The best order of 7 unequal line charges on a ring

7 classical particles move on a circle of radius 1: 4 of kind A (charge q = 1), 1 of kind B (charge q = 3) and 2 of kind C (charge q = 6). A pair at chord distance r adds −qq′ ln r. Find the order in the ground state, and enclose its energy E₀.

Bounds, including the cost of other orders, are rounded outwards (lower ones down, upper ones up), and the closest rival's energy down and its slack up. Percentages come from the printed bounds.

Clusters first. Each pair is best off diametrically opposite, which gives AA 6 × (−0.6931), AB 4 × (−2.0794), AC 8 × (−4.1589), BC 2 × (−12.4766), CC 1 × (−24.9533). So E₀ ≥ −95.66. The sum of a triple's three such pair energies has the minimum (certified as below) AAA −1.648 (×4), AAB −4.038 (×6), AAC −7.903 (×12), ABC −16.254 (×8), ACC −29.542 (×4), BCC −40.488 (×1). Each pair lies in 5 triples, and dividing the total by 5 gives E₀ ≥ −82.87. The 35 clusters of 4, divided by 10, give −73.94. The 21 clusters of 5, divided by 10, give −67.03.

In a fixed cyclic order a pair's angle θ stays between 0 and 2π, and with r = 2 sin(θ/2) its energy has a second derivative of at least (1/4)qq′. Under shifts δ with Σqδ = 0, the pairs' Taylor terms ½ × (1/4)qq′(δ − δ′)² add up to (19/8)Σqδ², as Σq = 19. So trial angles with net torques G (per radian) bound their whole order by E ≥ E_trial − Σ (2/19)G²/q. Take AACABAC at 0, 26, 88, 151, 193, 235, 298 degrees. For each later particle, a row gives the distance, the pair energy and the torque on that particle, each calculated from the angles.
A₁ | 0.45, 0.79873, 2.166 | 1.389, −1.97287, 3.107 | 1.936, −0.66078, 0.129 | 1.987, −2.06009, −0.171 | 1.774, −0.57325, −0.26 | 1.03, −0.1778, −4.993
A₂ | 1.03, −0.1778, 4.993 | 1.774, −0.57325, 0.26 | 1.987, −2.06009, 0.171 | 1.936, −0.66078, −0.129 | 1.389, −1.97287, −3.107
C₃ | 1.045, −0.26408, 4.896 | 1.587, −8.30989, 6.906 | 1.918, −3.90657, 0.889 | 1.932, −23.70524, −4.823
A₄ | 0.717, 0.99914, 3.908 | 1.338, −0.29137, 0.555 | 1.918, −3.90657, 0.889
B₅ | 0.717, 0.99914, 3.908 | 1.587, −8.30989, 6.906
A₆ | 1.045, −0.26408, 4.896
particle | G | slack
A₁ | 0.022 | 5.1×10⁻⁵
A₂ | −0.022 | 5.1×10⁻⁵
C₃ | 0.232 | 0.00094
A₄ | −0.067 | 0.00047
B₅ | 0 | 0
A₆ | 0.067 | 0.00047
C₇ | −0.232 | 0.00094
The rows' pair energies sum to −4.64606 − 5.44479 − 36.18578 − 3.1988 − 7.31075 − 0.26408. The minimum for AACABAC is therefore in [−57.0532, −57.0502].

trial for AACABAC | lower | upper | gap/(Σ_pairs qq′)
equal spacing | −59.7 | −55.7 | 2.9%
equilibrium rounded to 5° | −57.15 | −57.00 | 0.11%
equilibrium rounded to 1° | −57.0532 | −57.0502 | 0.0022%
equilibrium rounded to 0.1° | −57.051719 | −57.051679 | 2.9×10⁻⁵%
Here Σ_pairs qq′ = 138. Measured from the final upper bound, the cluster bounds leave 28%, 19%, 12% and 7.2%.

The closest rival, AABCAAC, taken at 0, 25, 66, 148, 210, 236, 299, has the torques 0.067, −0.008, −0.163, 0.088, 0.106, 0.103, −0.194, so it can't go below its energy less its slack, −56.9801 − 0.0046 = −56.9847. Certifying all 9 orders (up to rotation and reflection) at their equilibria, in interval arithmetic, took under 0.01 s.
rank | order | spacings, each to the nearest degree | E, at least
1 | AACABAC | 26, 62, 63, 42, 42, 63, 62 | −57.051693
2 | AABCAAC | 25, 41, 82, 62, 26, 62, 61 | −56.9820
3 | AABACAC | 25, 40, 42, 62, 65, 65, 61 | −56.9817
4 | AAACABC | 24, 24, 61, 63, 43, 83, 61 | −56.9786
5 | AAABCAC | 24, 23, 40, 82, 65, 65, 61 | −56.885
6 | AAAACBC | 24, 23, 24, 61, 84, 84, 61 | −56.854
7 | AABAACC | 25, 40, 40, 25, 61, 108, 61 | −56.768
8 | AAABACC | 24, 23, 39, 42, 63, 108, 61 | −56.740
9 | AAAABCC | 24, 22, 23, 40, 82, 109, 61 | −56.628
The first equilibrium's energy is at most −57.051692. So −57.051693 ≤ E₀ ≤ −57.051692, and the ground state is AACABAC. Any inequivalent order costs at least 0.069 more, about 0.050% of Σ_pairs qq′.